A two-electron CdTe quantum dot in a magnetic field

Two electrons move in a continuous plane with ħω₀ = 10 meV of parabolic confinement and a perpendicular field of 30 T. CdTe is modelled by one band with m* = 0.096, dielectric constant 10.2 and |g*| = 1.6, taking 1 hartree = 27211.4 meV and μ_B = 0.057884 meV/T as exact. Is the ground state a singlet or a triplet?

Bounds on ε, on energies and on the fields at which levels change order are rounded outwards (lower ones down, upper ones up). Percentages come from the printed bounds.

In meV, ½ħω_c = 0.057884 × 30/0.096 = 18.08875, ħω = √(10² + 18.08875²) = 20.66889, and the effective hartree is 27211.4 × 0.096/10.2² = 25.10856. So the relative motion is p² + r²/4 + λ/r with λ = √(25.10856/20.66889) = 1.102179. If λ/r raises its lowest level of angular momentum m by ε, the energy is 20.66889(2 + m + ε) − 18.08875m, less 1.6 × 0.057884 × 30 = 2.77843 for the triplets of odd m. Only m ≥ 0 can win.

In the free state, Bazley gives ε ≥ min(λ/⟨r⟩, 2), and first order ε ≤ λ⟨r⟩/(2m + 1). The tangent 1/r ≥ 3/2a − r²/2a³ leaves an oscillator.
m | ⟨r⟩ | Bazley | a | tangent | first order
0 | √(π/2) | 0.879 | 1.7 | 0.97251 + 1(√0.55132 − 1), so 0.715 | 1.382
1 | (3/2)√(π/2) | 0.586 | 2.1 | 0.7873 + 2(√0.7620 − 1), so 0.533 | 0.691
2 | (15/8)√(π/2) | 0.469 | 2.5 | 0.6613 + 3(√0.8589 − 1), so 0.441 | 0.519
3 | (35/16)√(π/2) | 0.402 | 2.9 | 0.5701 + 4(√0.9096 − 1), so 0.385 | 0.432

Now let f be that state times n powers of r. Rayleigh–Ritz gives upper bounds, and the inner projection λ/r ≥ λ|g⟩⟨g|r|g⟩⁻¹⟨g|, on the functions g = (free Hamiltonian − energy)f, gives lower ones.
m | at λ = 0 | simple bounds | n = 8
0 | 41.338 | [59.505, 69.903] | [63.70833, 63.70834]
1 | 41.139 | [53.251, 55.422] | [54.66420, 54.66421]
2 | 46.498 | [56.191, 57.226] | [56.93728, 56.93729]
3 | 46.300 | [54.608, 55.229] | [55.08703, 55.08704]
The tangent at a = 3.2 puts m = 4 above 56.021 even with the Zeeman term, and rises by about 1.9 for each further m. So the ground state is the m = 1 triplet, with the m = 2 singlet 2.27307 to 2.27309 meV higher. Of the listed m, the simple bounds would leave m = 1 and 3 open.

The first five m have these energies at other fields, where a higher m may lie lower.
B (T) | ħω | λ | m = 0 | m = 1 | m = 2 | m = 3 | m = 4
0 | √(100 + 0²) = 10.00 | 1.585 | [34.413, 34.414] | [39.206, 39.207] | [47.184, 47.185] | [56.072, 56.073] | [65.349, 65.350]
7.5 | √(100 + 4.522²) = 10.97 | 1.513 | [37.210, 37.211] | [37.383, 37.384] | [42.394, 42.395] | [46.981, 46.982] | [53.369, 53.370]
15 | √(100 + 9.044²) = 13.48 | 1.365 | [44.267, 44.268] | [40.811, 40.812] | [44.227, 44.228] | [45.966, 45.967] | [50.947, 50.948]
45 | √(100 + 27.133²) = 28.917 | 0.9318 | [85.120, 85.121] | [71.575, 71.576] | [73.797, 73.798] | [69.437, 69.438] | [74.123, 74.124]
60 | √(100 + 36.1775²) = 37.5341 | 0.8179 | [106.840, 106.841] | [89.337, 89.338] | [91.939, 91.940] | [85.468, 85.469] | [90.934, 90.935]
90 | √(100 + 54.27²) = 55.18 | 0.6746 | [150.014, 150.015] | [125.486, 125.487] | [129.409, 129.410] | [119.207, 119.208] | [126.689, 126.690]

These selected pairs of levels provably change order:
m | n | between (T) | width/upper end | time
0 and 1 | 2 | 7.76 and 7.94 | 2.3% | 0.30 s
0 and 1 | 3 | 7.8211 and 7.8242 | 0.040% | 0.25 s
0 and 1 | 4 | 7.82170 and 7.82184 | 0.0018% | 0.23 s
0 and 1 | 6 | 7.82172 and 7.82173 | 0.00013% | 0.21 s
1 and 3 | 8 | 32.01489 and 32.01490 | 3.1×10⁻⁵% | 0.26 s